Consistent marginals for the spin-½ XXZ dimerized J₁–J₂ chain

Each cell n ∈ ℤ has spins aₙ and bₙ of length ½ (ħ = 1), and

H = Σₙ [aˣₙbˣₙ + aʸₙbʸₙ + 0.5 (aᶻₙbᶻₙ + bˣₙaˣₙ₊₁ + bʸₙaʸₙ₊₁) + 0.25 bᶻₙaᶻₙ₊₁ − (aˣₙaˣₙ₊₁ + aʸₙaʸₙ₊₁) − (bˣₙbˣₙ₊₁ + bʸₙbʸₙ₊₁) − 0.5 (aᶻₙaᶻₙ₊₁ + bᶻₙbᶻₙ₊₁)].

Bound the ground-state energy per cell, e, by requiring a cluster's density matrix to look translation invariant.

Gaps and percentages come from the printed, rounded numbers, unless stated otherwise.

On the consecutive sites a₁, b₁, a₂, b₂, a₃ (written a₁…a₃), sharing each term equally among its copies gives

K = (1/2) (aˣ₁bˣ₁ + aʸ₁bʸ₁ + aˣ₂bˣ₂ + aʸ₂bʸ₂) + (1/4) (aᶻ₁bᶻ₁ + aᶻ₂bᶻ₂ + bˣ₁aˣ₂ + bʸ₁aʸ₂ + bˣ₂aˣ₃ + bʸ₂aʸ₃) + (1/8) (bᶻ₁aᶻ₂ + bᶻ₂aᶻ₃) − (1/2) (aˣ₁aˣ₂ + aʸ₁aʸ₂ + aˣ₂aˣ₃ + aʸ₂aʸ₃ + bᶻ₁bᶻ₂) − (bˣ₁bˣ₂ + bʸ₁bʸ₂) − (1/4) (aᶻ₁aᶻ₂ + aᶻ₂aᶻ₃),

whose translates add up to H. The sectors of K begin at −1.07963 for total Sᶻ = ±½ (10 states), −0.767 for ±3/2 (5) and −0.0625 for ±5/2 (1). So e ≥ −1.07963 (bounds are verified and rounded outwards). Averaged over translations, the true state has the same reduced density matrix (marginal) on a₁b₁a₂ and a₂b₂a₃, and minimizing ⟨K⟩ under that condition raises the bound to −1.07258. To see what matters, each row below requires one more operator to have the same mean on all its copies in the cluster. Each was picked for its gain and simplicity, from up to 13 tried at that step.

operator | copies' means in the previous optimal density matrix | e ≥ | part of the full gain so far | lost if only this row is dropped (from unrounded values)
aᶻₙbᶻₙ | −0.124, −0.095 | −1.07570 | 56% | 74%
bᶻₙaᶻₙ₊₁ | −0.047, −0.059 | −1.07518 | 63% | 40%
bˣₙaˣₙ₊₁ + bʸₙaʸₙ₊₁ | −0.290, −0.276 | −1.07361 | 85% | 34%
aˣₙaˣₙ₊₁ + aʸₙaʸₙ₊₁ | 0.260, 0.276 | −1.07262 | 99% | 14%

The multipliers of these conditions add terms that cancel between translates. Rounded, they give the certificate

K′ = 0.5 (aˣ₁bˣ₁ + aʸ₁bʸ₁) + 0.5 (aˣ₂bˣ₂ + aʸ₂bʸ₂) − 0.1 aᶻ₁bᶻ₁ + 0.6 aᶻ₂bᶻ₂ − 0.3 (bˣ₁aˣ₂ + bʸ₁aʸ₂) + 0.8 (bˣ₂aˣ₃ + bʸ₂aʸ₃) + 0.7 bᶻ₁aᶻ₂ − 0.45 bᶻ₂aᶻ₃ − 0.6 (aˣ₁aˣ₂ + aʸ₁aʸ₂) − 0.4 (aˣ₂aˣ₃ + aʸ₂aʸ₃) − (bˣ₁bˣ₂ + bʸ₁bʸ₂) − 0.25 aᶻ₁aᶻ₂ − 0.25 aᶻ₂aᶻ₃ − 0.5 bᶻ₁bᶻ₂.

The sectors of K′ begin at −1.072923 for total Sᶻ = ±½, −0.802 for ±3/2 and −0.0625 for ±5/2. So e ≥ −1.07293. The last row's −1.07262 uses the multipliers before rounding, and the full −1.07258 uses all the conditions, in separate certificates.

Matrix-product states of bond dimension χ give e ≤ −0.992 (χ = 2), −1.006 (χ = 4), −1.008 (χ = 8) and −1.009 (χ = 32). The best product state found has −0.875, so the correlation energy is about 0.134. The table's three lower bounds impose no condition, equal means for the terms of H, and equal marginals. The gap from the third to −1.009 is given relative to the correlation energy.

best cluster tried of each length | states | no condition | terms of H | marginals | gap | time
a₁…b₂ | 16 | −1.157 | −1.157 | −1.157 | 110% | 0.05 s
a₁…a₃ | 32 | −1.07963 | −1.07258 | −1.07258 | 47% | 0.08 s
a₁…b₃ | 64 | −1.090 | −1.07258 | −1.07258 | 47% | 0.09 s
a₁…a₄ | 128 | −1.056 | −1.045 | −1.045 | 27% | 0.2 s
a₁…b₄ | 256 | −1.065 | −1.045 | −1.045 | 27% | 0.4 s
a₁…a₅ | 512 | −1.045 | −1.032 | −1.032 | 17% | 3 s

Hence −1.032 ≤ e ≤ −1.009. The lower bound comes from the marginals on a₁…a₅, by a separate certificate that is not printed. On a₁…a₅, operators outside H add nothing to the digits of −1.032.

uncertified mean | optimum on 5 spins | on 9 | trial state
aˣₙbˣₙ + aʸₙbʸₙ | −0.356 | −0.350 | −0.351
aᶻₙbᶻₙ | −0.107 | −0.102 | −0.104
bˣₙaˣₙ₊₁ + bʸₙaʸₙ₊₁ | −0.290 | −0.276 | −0.267
bᶻₙaᶻₙ₊₁ | −0.054 | −0.047 | −0.045
aˣₙaˣₙ₊₁ + aʸₙaʸₙ₊₁ | 0.267 | 0.250 | 0.239
bˣₙbˣₙ₊₁ + bʸₙbʸₙ₊₁ | 0.267 | 0.250 | 0.239
aᶻₙaᶻₙ₊₁ | −0.029 | −0.020 | −0.016
bᶻₙbᶻₙ₊₁ | −0.029 | −0.020 | −0.016

The optimum has entropy 1.00 bits on a₁…a₃ but 1.39 on a₁b₁a₂, a drop that no translation-invariant state can have. On a₁…a₅ the drop is 0.52 bits.

With coefficient g on O = aᶻₙaᶻₙ₊₁ + bᶻₙbᶻₙ₊₁, equal marginals within a₁…b₄ and freshly optimized trial states with χ ≤ 16 give:

g | e ≥ | e ≤ | product state | gap | ⟨O⟩ at the optimum | in the trial state
−0.25 | −1.060 | −1.020 | −0.875 | 28% | −0.076 | −0.062
−0.5 | −1.045 | −1.008 | −0.875 | 28% | −0.045 | −0.033
−0.75 | −1.038 | −1.005 | −0.875 | 25% | −0.004 | 0.004
−1 | −1.045 | −1.012 | −0.875 | 24% | 0.060 | 0.055
−1.5 | −1.124 | −1.090 | −0.937 | 22% | 0.269 | 0.317